The ground-state spin of spins 2 on a singly bridged pair of triangles

All 6 sites have spin s = 2. H = Σ J Sᵢ·Sⱼ over 7 bonds:
J = 1 on 1–2, 1–3, 2–3, 4–5, 4–6, 5–6
J = −1 on 3–4
Without diagonalizing, which total spin from 0 to 12 has the least energy E(S)? M is the total Sᶻ.

Bounds are rounded outwards (lower ones down, upper ones up). Differences and the percentage come from the printed bounds.

Lieb–Mattis fails on the loop 1–2–3–1, with its 3 antiferromagnetic bonds. A best collinear state turns 3, 4 down and frustrates 1–2, 5–6, for an energy −28 + 2×8 = −12 and |M| = 4. Others tie with it at |M| = 0.

S(A) sums the spins on the sites A, and a ⊗ b → c gives the sizes of two spins and of their sum. In a coupled state Sᵢ acts as gᵢS(A) (projection theorem), with g = 1 at first. Joining A to B adds the energy K times the product S(A)·S(B), where K = Σ J gᵢgⱼ over the bonds between them:
  Align S(3,4) to 4: g = 1/2, inner bonds −1×4 = −4.
  S₅ with S₆, 2 ⊗ 2 → 2: product (6 − 6 − 6)/2 = −3, K = 1, energy −3; g scales by 1/2 and 1/2.
  S₁ with S₂, 2 ⊗ 2 → 2: product (6 − 6 − 6)/2 = −3, K = 1, energy −3; g scales by 1/2 and 1/2.
  S(1,2) with S(5,6), 2 ⊗ 2 → 4: product (20 − 6 − 6)/2 = 4, K = 0, energy 0; g scales by 1/2 and 1/2.
  S(1,2,5,6) with S(3,4), 4 ⊗ 4 → 0: product (0 − 20 − 20)/2 = −20, K = 4×1×(1/4)×(1/2) = 0.5, energy −10.
So min E ≤ −4 − 2×3 − 10 = −20, with S = 0. A matrix-product state certifies E(0) ≤ −20.693. Any sector with a lower bound above that is out.

Split H − M into solvable pieces, whose minima add up to a lower bound. M′ is a piece's own M:
  −S₃·S₄ is least at 2 ⊗ 2 → 4: −4
  0.5 S(1,2,3)² − M′ is least at spin 0: 0.5×0 − 1×0 = 0; likewise S(4,5,6)²
The pieces' fields total 1 on every site. Subtract the squares' s(s+1) terms, 18. The sum is −4 − 18 = −22, so at M = S, E(S) ≥ −22 + S. That reaches −20.693 at S ≈ 1.31, and excludes S ≥ 2.

A moment bound minimizes ⟨H⟩ requiring only ⟨O†O⟩ ≥ 0 for spin polynomials O of a given degree (at degree 3, scalars and vectors on connected sites), and that S² acts as S(S+1) in the moments used. Optimality adds two facts about a sector's lowest state: ⟨[H, Sᵢ·Sⱼ×Sₖ]⟩ = 0, and ⟨[O, [H, O]]⟩ ≥ 0 for O = Σ c Sᵢ·Sⱼ. Certified bounds on E(S) (costs are for S = 0):
S | multiplets | degree 1 (5 moments, <0.1 s) ≥ | degree 2 (33, <0.1 s) ≥ | + optimality (33, <0.1 s) ≥ | + degree 3 (83, 0.2 s) ≥ | trial ≤
0 | 65 | −24.001 | −20.773 | −20.772 | −20.696 | −20.693
1 | 180 | −23.501 | −20.349 | −20.345 | −20.294 | −20.138
The spins not listed are already excluded.

Degree 1 removes none; degree 2 removes S = 1. E(0) is enclosed to 0.003 (0.014% of 20.693). So the ground state has S = 0. The lowest level of another spin lies between −20.294 + 20.693 = 0.399 and −20.138 + 20.696 = 0.558 higher.

Uncertified, symmetrized ⟨Sᵢ·Sⱼ⟩ at S = 0 in the last relaxation (trial state in brackets), for one bond of each symmetry class: −3.00 (−3.00) on 1–2, −2.78 (−2.77) on 1–3, 3.59 (3.59) on 3–4.